Four bosons around a charge 18 in a plasma of screening length 5/18

In atomic units and in the continuum, four bosons around a fixed nucleus have H = Σ (pᵢ²/2 − 18y(rᵢ)) + Σ y(rᵢⱼ), with y = e^(−3.6r)/r and six pairs. Bound the lowest energy E.

Final and intermediate bounds are rounded outwards (lower ones down, upper ones up). Gaps come from the printed bounds.

1. Hulthén's potential. The s levels of Hulthén's −18δ/(e^(δr) − 1) are −(18/k − kδ/2)₊²/2, for k = 1, 2, …. The same formula with k > ℓ bounds the others, as lowering the centrifugal 1/r² to δ²/(4 sinh²(δr/2)) keeps it solvable. With δ = 3.6 that potential lies below −18y, so without repulsion E ≥ −4·16.2²/2 ≥ −524.9.
δ = 7.2 fits better: with x = 3.6r, y exceeds δ/(e^(δr) − 1) by 3.6e^(−x)(1/x − 1/sinh x) ≤ 3.6x·e^(−x)/6 < 3.6/16. That costs at most 4.05 a particle, and E ≥ −4·(14.4²/2 + 4.05) ≥ −431.0.

2. Bazley's projection. That potential's ground state is (e^(−14.4r) − e^(−21.6r))/r, at −103.68, and everything else lies at least 102.06 higher. In it
⟨e^(3.6r)⟩ = (1/25.2 − 2/32.4 + 1/39.6)/(1/28.8 − 2/36 + 1/43.2) ≤ 1.386,
⟨r·e^(3.6r)⟩ = (1/25.2² − 2/32.4² + 1/39.6²)/(1/28.8 − 2/36 + 1/43.2) ≤ 0.1328.
As 1/y(r₁₂) ≤ (r₁ + r₂)e^(3.6(r₁ + r₂)), Cauchy–Schwarz makes y(r₁₂) at least 1/(2·1.386·0.1328) ≥ 2.716 times the projector on two such orbitals. With n particles in the orbital, the extra energy is at least 6·2.716 (n = 4), 3·2.716 + 102.06 (n = 3), 2.716 + 2·102.06 (n = 2), 3·102.06 (n = 1) or 4·102.06 (n = 0). So E ≥ −431.0 + 6·2.716 ≥ −414.8.

3. Trial states. In e^(−18r), ⟨y(r)⟩ = 4·18³/39.6² ≥ 14.8760. The distance u = r₁₂ has the density (2916u² + 104976u³ + 1259712u⁴)e^(−36u), so ⟨y(r₁₂)⟩ = 18³/(2·39.6²) + 2·18⁴/39.6³ + 4·18⁵/39.6⁴ ≤ 8.3140. Hence E ≤ 4·(18²/2 − 18·14.8760) + 6·8.3140 ≤ −373.1.
In e^(−16.6r), ⟨y(r)⟩ = 4·16.6³/36.8² ≥ 13.5110 and ⟨y(r₁₂)⟩ = 16.6³/(2·36.8²) + 2·16.6⁴/36.8³ + 4·16.6⁵/36.8⁴ ≤ 7.4855. Hence E ≤ 4·(16.6²/2 − 18·13.5110) + 6·7.4855 ≤ −376.7.

Result: −414.8 ≤ E ≤ −376.7. Relative to the trial state's total binding, 376.7, the gaps are 39.3% (δ = 3.6), 14.4% (δ = 7.2) and 10.1% (Bazley). With one particle fewer the energy is at least −3·(103.68 + 4.05) + 3·2.716 ≥ −315.1, so the last one is bound by at least 61.6.

Second case. Four bosons around a fixed nucleus have H = Σ (pᵢ²/2 − 18y(rᵢ)) + Σ y(rᵢⱼ), with y = e^(−6.3r)/r and six pairs.

1. Hulthén's potential. With δ = 6.3 that potential lies below −18y, so without repulsion E ≥ −4·14.85²/2 ≥ −441.1.
δ = 12.6 fits better: with x = 6.3r, y exceeds δ/(e^(δr) − 1) by 6.3e^(−x)(1/x − 1/sinh x) ≤ 6.3x·e^(−x)/6 < 6.3/16. That costs at most 7.09 a particle, and E ≥ −4·(11.7²/2 + 7.09) ≥ −302.2.

2. Bazley's projection. That potential's ground state is (e^(−11.7r) − e^(−24.3r))/r, at −68.445, and everything else lies at least 68.445 higher. In it
⟨e^(6.3r)⟩ = (1/17.1 − 2/29.7 + 1/42.3)/(1/23.4 − 2/36 + 1/48.6) ≤ 1.906,
⟨r·e^(6.3r)⟩ = (1/17.1² − 2/29.7² + 1/42.3²)/(1/23.4 − 2/36 + 1/48.6) ≤ 0.2207.
As 1/y(r₁₂) ≤ (r₁ + r₂)e^(6.3(r₁ + r₂)), Cauchy–Schwarz makes y(r₁₂) at least 1/(2·1.906·0.2207) ≥ 1.188 times the projector on two such orbitals. With n particles in the orbital, the extra energy is at least 6·1.188 (n = 4), 3·1.188 + 68.445 (n = 3), 1.188 + 2·68.445 (n = 2), 3·68.445 (n = 1) or 4·68.445 (n = 0). So E ≥ −302.2 + 6·1.188 ≥ −295.1.

3. Trial states. In e^(−18r), ⟨y(r)⟩ = 4·18³/42.3² ≥ 13.0375. The distance u = r₁₂ has the density (2916u² + 104976u³ + 1259712u⁴)e^(−36u), so ⟨y(r₁₂)⟩ = 18³/(2·42.3²) + 2·18⁴/42.3³ + 4·18⁵/42.3⁴ ≤ 6.7645. Hence E ≤ 4·(18²/2 − 18·13.0375) + 6·6.7645 ≤ −250.1.
In e^(−16r), ⟨y(r)⟩ = 4·16³/38.3² ≥ 11.1692 and ⟨y(r₁₂)⟩ = 16³/(2·38.3²) + 2·16⁴/38.3³ + 4·16⁵/38.3⁴ ≤ 5.6784. Hence E ≤ 4·(16²/2 − 18·11.1692) + 6·5.6784 ≤ −258.1.

Result: −295.1 ≤ E ≤ −258.1. Relative to the trial state's total binding, 258.1, the gaps are 70.9% (δ = 6.3), 17.1% (δ = 12.6) and 14.3% (Bazley). With one particle fewer the energy is at least −3·(68.445 + 7.09) + 3·1.188 ≥ −223.1, so the last one is bound by at least 35.

Third case. Four bosons around a fixed nucleus have H = Σ (pᵢ²/2 − 18y(rᵢ)) + Σ y(rᵢⱼ), with y = e^(−9r)/r and six pairs.

1. Hulthén's potential. With δ = 9 that potential lies below −18y, so without repulsion E ≥ −4·13.5²/2 = −364.5.
δ = 18 fits better: with x = 9r, y exceeds δ/(e^(δr) − 1) by 9e^(−x)(1/x − 1/sinh x) ≤ 9x·e^(−x)/6 < 9/16. That costs at most 10.13 a particle, and E ≥ −4·(9²/2 + 10.13) ≥ −202.6.

2. Bazley's projection. That potential's ground state is (e^(−9r) − e^(−27r))/r, at −40.5, and everything else lies at least 40.5 higher. In it
⟨e^(9r)⟩ = (1/9 − 2/27 + 1/45)/(1/18 − 2/36 + 1/54) = 3.2,
⟨r·e^(9r)⟩ = (1/9² − 2/27² + 1/45²)/(1/18 − 2/36 + 1/54) ≤ 0.5452.
As 1/y(r₁₂) ≤ (r₁ + r₂)e^(9(r₁ + r₂)), Cauchy–Schwarz makes y(r₁₂) at least 1/(2·3.2·0.5452) ≥ 0.2865 times the projector on two such orbitals. With n particles in the orbital, the extra energy is at least 6·0.2865 (n = 4), 3·0.2865 + 40.5 (n = 3), 0.2865 + 2·40.5 (n = 2), 3·40.5 (n = 1) or 4·40.5 (n = 0). So E ≥ −202.6 + 6·0.2865 ≥ −200.9.

3. Trial states. In e^(−18r), ⟨y(r)⟩ = 4·18³/45² = 11.52. The distance u = r₁₂ has the density (2916u² + 104976u³ + 1259712u⁴)e^(−36u), so ⟨y(r₁₂)⟩ = 18³/(2·45²) + 2·18⁴/45³ + 4·18⁵/45⁴ = 5.5872. Hence E ≤ 4·(18²/2 − 18·11.52) + 6·5.5872 ≤ −147.9.
In e^(−15r), ⟨y(r)⟩ = 4·15³/39² ≥ 8.87573 and ⟨y(r₁₂)⟩ = 15³/(2·39²) + 2·15⁴/39³ + 4·15⁵/39⁴ ≤ 4.1294. Hence E ≤ 4·(15²/2 − 18·8.87573) + 6·4.1294 ≤ −164.2.

Result: −200.9 ≤ E ≤ −164.2. Relative to the trial state's total binding, 164.2, the gaps are 122% (δ = 9), 23.4% (δ = 18) and 22.4% (Bazley). With one particle fewer the energy is at least −3·(40.5 + 10.13) + 3·0.2865 ≥ −151.1, so the last one is bound by at least 13.1.